Ground-state bootstrap of three coupled Kerr oscillators with one- and two-photon driving

Bosonic modes a, b and c have, with no cut-off on the number of quanta,
  H = a†²a² + a†a − 0.25(a†² + a²) + 2b†²b² + b†b − 0.5(b† + b) + c†²c² − 3c†c − 3(c† + c) − a†b†ab + 0.5(b†c + c†b).
Bound its lowest eigenvalue E₀ on both sides.

Bounds, including derived ones, are rounded outwards (lower ones down, upper ones up). Widths and growth factors come from the printed numbers, and keep two significant digits.

Means are taken in a ground state, averaged over a → −a and complex conjugation, so they are real. The equations of motion are
  [a, H] = 2a†a² − b†ab − 0.5a† + a
  [b, H] = −a†ab + 4b†b² + b + 0.5c − 0.5
  [c, H] = 2c†c² + 0.5b − 3c − 3
Stationarity, ⟨[O, H]⟩ = 0, gives
  O = b: −⟨a†ab⟩ + 4⟨b†b²⟩ + ⟨b⟩ + 0.5⟨c⟩ − 0.5 = 0
  O = c: 2⟨c†c²⟩ + 0.5⟨b⟩ − 3⟨c⟩ − 3 = 0
  O = a²: 4⟨a†a³⟩ − 2⟨b†a²b⟩ + 4⟨a²⟩ − ⟨a†a⟩ − 0.5 = 0
  O = b²: −2⟨a†ab²⟩ + 8⟨b†b³⟩ + 6⟨b²⟩ + ⟨bc⟩ − ⟨b⟩ = 0
  O = c²: 4⟨c†c³⟩ + ⟨bc⟩ − 4⟨c²⟩ − 6⟨c⟩ = 0
No operator lowers the ground energy, so ⟨O†[H, O]⟩ ≥ 0:
  O = a: −2⟨a†²a²⟩ + ⟨a†b†ab⟩ + 0.5⟨a²⟩ − ⟨a†a⟩ ≥ 0
  O = a†: 2⟨a†²a²⟩ − ⟨a†b†ab⟩ − 0.5⟨a²⟩ + 5⟨a†a⟩ − ⟨b†b⟩ + 1 ≥ 0
  O = b: ⟨a†b†ab⟩ − 4⟨b†²b²⟩ − ⟨b†b⟩ − 0.5⟨c†b⟩ + 0.5⟨b⟩ ≥ 0
  O = b†: −⟨a†b†ab⟩ + 4⟨b†²b²⟩ − ⟨a†a⟩ + 9⟨b†b⟩ + 0.5⟨c†b⟩ − 0.5⟨b⟩ + 1 ≥ 0
  O = a†a: ⟨a²⟩ ≥ 0
  O = a†b: 3⟨a†²b†a²b⟩ − 5⟨a†b†²ab²⟩ − 0.5⟨b†a²b⟩ + 6⟨a†b†ab⟩ − 0.5⟨a†c†ab⟩ − 5⟨b†²b²⟩ + 0.5⟨a†ab⟩ − 0.5⟨c†b⟩ + 0.5⟨b⟩ ≥ 0

For a short certificate, H equals −12.7 + Σ v†Gv, where the positive pivots of G's Gaussian elimination show that it is a sum of squares:
  v = (c†c, b†b, a†a, c, b, c†, b†, 1), G = [1, 0, 0, 0.581, 0.145, −0.581, −0.145, −2.81; 0, 2, −0.5, −0.052, −0.211, 0.052, 0.211, −0.64; 0, −0.5, 1, 0.013, 0.053, −0.013, −0.053, −0.2925; 0.581, −0.052, 0.013, 1.13, 0.386, 0, −0.0315, −3.31; 0.145, −0.211, 0.053, 0.386, 0.2174, 0.0315, 0, −0.94; −0.581, 0.052, −0.013, 0, 0.0315, 0.49, 0.114, 0.891; −0.145, 0.211, −0.053, −0.0315, 0, 0.114, 0.0626, 0.229; −2.81, −0.64, −0.2925, −3.31, −0.94, 0.891, 0.229, 11.9984], pivots ≈ 1.0, 2.0, 0.88, 0.79, 0.063, 0.0054, 0.0074, 0.014
    v†Gv = a†²a² − a†b†ab + 2b†²b² + c†²c² + 0.415a†a + b†b + 0.5(b†c + c†b) − 3c†c − 0.5(b† + b) − 3(c† + c) + 12.551
  v = (a, a†), G = [0.436, −0.25; −0.25, 0.149], pivots ≈ 0.44, 0.0057
    v†Gv = −0.25(a†² + a²) + 0.585a†a + 0.149
So E₀ ≥ −12.7.

By themselves, squares O†O with O above degree 2 add nothing, since their leading terms can't cancel. They count in the rows that impose both ⟨O†O⟩ ≥ 0 and ⟨O†[H, O]⟩ ≥ 0. The table has the least and greatest ⟨H⟩ that the constraints allow, for all O up to a degree, from exactly checked semidefinite duals. The width between them is relative to 1.20, the best upper bound's gain over the best coherent state, whose energy is about −10.812.

constraints | free moments | lower | upper | width | seconds
squares only | 64 | −12.0126 | none | — | 0.1
both, degree 2 | 108 | −12.0124 | −10.436 | 1.3 | 0.4
both, degree 3 | 406 | −12.0075876 | −12.00744 | 1.2×10⁻⁴ | 34

A trial state with 18 oscillator states a mode gives E₀ ≤ −12.0075842. With constraints left out at degree 3, each bound's distance from the opposite end of the best interval, [−12.0075876, −12.0075842], grows by the factor in brackets:

restriction | lower | upper
O above degree 2 only annihilates | −12.0099 (×680) | −11.927 (×550)
O above degree 2 has at most one creation operator | −12.00818 (×180) | −11.979 (×190)
no O above degree 2 mixes modes | −12.00780 (×63) | −12.0015 (×41)
⟨O†[H, O]⟩ ≥ 0 only to degree 2, stationarity kept | −12.00770 (×34) | −11.997 (×72)
⟨O†O⟩ only to degree 2 | −12.0102 (×770) | −11.982 (×170)

With ⟨H⟩ at most the trial state's energy, the constraints bound other means, beside uncertified values.

mean of | certified at degree 3 | an optimum with squares only
a†a | [0.01844, 0.01846] | 0.021
b†b | [0.08324, 0.08326] | 0.089
c†c | [2.79844, 2.79847] | 2.80
a†²a² | [0.01869, 0.01870] | 0.021
a†² + a² | [0.26938, 0.26941] | 0.28
a†b†ab | [0.003624, 0.003635] | 0.0077

The best coherent state, rounded to a = 0, b = −0.2 and c = 1.6, gives E₀ ≤ −10.803. On the Fock states |0, 0, 1⟩, |0, 0, 2⟩, |0, 0, 3⟩, |0, 0, 4⟩, |0, 0, 5⟩,
  H = [−3, −3√2, 0, 0, 0; −3√2, −4, −3√3, 0, 0; 0, −3√3, −3, −6, 0; 0, 0, −6, 0, −3√5; 0, 0, 0, −3√5, 5],
and the vector (0.44, 0.92, 1, 0.66, 0.27) gives E₀ ≤ −11.73. The ratio ⟨a†²a²⟩/⟨a†a⟩² is in [54.84, 55.00], so the quanta are bunched. The variance of i(a† − a) is in [0.7674, 0.7676], below the vacuum's 1. The covariance of a†a and b†b is positive, in [0.002087, 0.002101].